Critical couplings of the well e^(−r) + 12r e^(−3r), from Birman–Schwinger traces

In the continuum in three dimensions, H = −∇² − g v(r) (ħ = 1, mass ½), with v(r) = e^(−r) + 12r e^(−3r). Bound states with ℓ = 0 appear at couplings g₁ < g₂ < …. Bound the first two from the sums Tₙ = Σⱼ gⱼ⁻ⁿ, then repeat for v multiplied by e^(−r) and for v multiplied by r.

Bounds are rounded outwards (lower ones down, upper ones up). Percentages come from the printed numbers.

At zero energy the reduced radial function obeys f″ = −g v f. Starting from f(∞) = 1, it is regular when the Jost function D(g) = f(0) vanishes. In f = Σ(−g)ⁿfₙ, with f₀ = 1, each fₙ₊₁ is v fₙ integrated twice from infinity. With D = Σ(−g)ⁿdₙ:

v f₀ = e^(−r) + 12r e^(−3r)
f₁ = e^(−r) + (8/9 + 4r/3)e^(−3r)
d₁ = 1 + 8/9 = 17/9 ≈ 1.888889
v f₁ = e^(−2r) + (8/9 + 40r/3)e^(−4r) + (32r/3 + 16r²)e^(−6r)
f₂ = e^(−2r)/4 + (17/36 + 5r/6)e^(−4r) + (14/81 + 16r/27 + 4r²/9)e^(−6r)
d₂ = 1/4 + 17/36 + 14/81 = 145/162 ≈ 0.8950617
v f₂ = e^(−3r)/4 + (17/36 + 23r/6)e^(−5r) + (14/81 + 169r/27 + 94r²/9)e^(−7r) + (56r/27 + 64r²/9 + 16r³/3)e^(−9r)
f₃ = e^(−3r)/36 + (361/4500 + 23r/150)e^(−5r) + (12860/194481 + 2311r/9261 + 94r²/441)e^(−7r) + (848/59049 + 520r/6561 + 32r²/243 + 16r³/243)e^(−9r)
d₃ = 1/36 + 361/4500 + 12860/194481 + 848/59049 ≈ 0.1884857
d₄ ≈ 0.02229994, d₅ ≈ 0.001686320

Decimals are shown rounded, and later steps use unrounded values. D is the determinant Π(1 − g/gⱼ) of a positive kernel, so T₁ = d₁, T₂ = d₁T₁ − 2d₂, and so on by Newton's identities:

T₂ = 289/81 − 145/81 = 16/9 ≈ 1.777778
T₃ = 272/81 − 2465/1458 + 6680716523/11814720750 ≈ 2.232810
T₄ ≈ 4.217529 − 1.591221 + 0.3560285 − 0.08919974 ≈ 2.893137
T₅ ≈ 3.767707

Positivity means Tₙ^(−1/n) < g₁ < Tₙ₋₁/Tₙ. By Bonferroni's inequalities, the first zero of D cut off at order n is a lower bound for odd n and an upper one for even n. A validated node count gives 0.7670205 < g₁ < 0.7670206, and brackets give each printed bound's relative error, from the middle of that interval.

n | Tₙ^(−1/n) | Tₙ₋₁/Tₙ | zero at order n
1 | 0.529 (31%) | none | 0.529 (31%)
2 | 0.750 (2.2%) | 1.063 (39%) | none
3 | 0.7650 (0.26%) | 0.797 (3.9%) | 0.7584 (1.1%)
4 | 0.76675 (0.035%) | 0.7718 (0.62%) | 0.76756 (0.070%)
5 | 0.766980 (0.0053%) | 0.76788 (0.11%) | 0.766998 (0.0029%)

Four traces also define a 2×2 Ritz problem, (T₁ − gT₂)(T₃ − gT₄) = (T₂ − gT₃)², or g² − 9.469419g + 6.693644 = 0. Its roots G₁ ≈ 0.76938 and G₂ ≈ 8.70004 give g₁ ≤ 0.7694, 2.0 times closer than T₃/T₄, and g₂ ≤ 8.71. Taking G₂⁻⁴ ≈ 0.000175 out of T₄ raises that trace's bound from 0.766757 to g₁ ≥ 0.766768, which removes 4.2% of its error. Taking G₁⁻² ≈ 1.6893 out of T₂ gives g₂ ≥ 3.36, which is 16% below the node count's g₂ ≈ 4.0136.

For v multiplied by e^(−r):
v f₀ = e^(−2r) + 12r e^(−4r)
f₁ = e^(−2r)/4 + (3/8 + 3r/4)e^(−4r)
d₁ = 1/4 + 3/8 = 5/8 = 0.625
v f₁ = e^(−4r)/4 + (3/8 + 15r/4)e^(−6r) + (9r/2 + 9r²)e^(−8r)
f₂ = e^(−4r)/64 + (13/288 + 5r/48)e^(−6r) + (63/2048 + 9r/64 + 9r²/64)e^(−8r)
d₂ = 1/64 + 13/288 + 63/2048 = 1687/18432 ≈ 0.09152561
v f₂ = e^(−6r)/64 + (13/288 + 7r/24)e^(−8r) + (63/2048 + 131r/192 + 89r²/64)e^(−10r) + (189r/512 + 27r²/16 + 27r³/16)e^(−12r)
f₃ = e^(−6r)/2304 + (17/9216 + 7r/1536)e^(−8r) + (38501/15360000 + 1189r/96000 + 89r²/6400)e^(−10r) + (53/49152 + 65r/8192 + 9r²/512 + 3r³/256)e^(−12r)
d₃ = 1/2304 + 17/9216 + 38501/15360000 + 53/49152 = 180127/30720000 ≈ 0.005863509
d₄ ≈ 0.0002099735
T₂ = 25/64 − 1687/9216 = 1913/9216 ≈ 0.2075738
T₃ = 9565/73728 − 8435/147456 + 180127/10240000 = 1384253/15360000 ≈ 0.09012064
T₄ ≈ 0.05632540 − 0.01899832 + 0.003664693 − 0.0008398939 ≈ 0.04015188
Then g² − 30.02720g + 62.22615 = 0, so 2.23397 ≤ g₁ ≤ 2.2394 and, from T₂, 11.0 ≤ g₂ ≤ 27.8.

For v multiplied by r:
v f₀ = r e^(−r) + 12r²e^(−3r)
f₁ = (2 + r)e^(−r) + (8/9 + 16r/9 + 4r²/3)e^(−3r)
d₁ = 2 + 8/9 = 26/9 ≈ 2.888889
v f₁ = (2r + r²)e^(−2r) + (8r/9 + 232r²/9 + 40r³/3)e^(−4r) + (32r²/3 + 64r³/3 + 16r⁴)e^(−6r)
f₂ = (7/8 + r + r²/4)e^(−2r) + (17/18 + 125r/48 + 103r²/36 + 5r³/6)e^(−4r) + (38/243 + 56r/81 + 4r²/3 + 32r³/27 + 4r⁴/9)e^(−6r)
d₂ = 7/8 + 17/18 + 38/243 = 3841/1944 ≈ 1.975823
d₃ ≈ 0.5823798, d₄ ≈ 0.09486081
T₂ = 676/81 − 3841/972 = 4271/972 ≈ 4.394033
T₃ = 55523/4374 − 49933/8748 + 172048697410969751/98474515979175000 ≈ 8.733079
T₄ ≈ 25.22889 − 8.68183 + 1.68243 − 0.37944 ≈ 17.85005
Then g² − 6.088198g + 2.732467 = 0, so 0.48651 ≤ g₁ ≤ 0.4880 and, from T₂, 2.27 ≤ g₂ ≤ 5.61.

In these two cases node counts give g₁ ≈ 2.23444 and 0.48665, and g₂ ≈ 13.074 and 2.6670, so g₂/g₁ goes from 5.23 to 5.85 and 5.48. Bargmann's 1/T₁ now falls short of g₁ by 28% and 29%, and T₂^(−1/2) by 1.8% and 2.0%.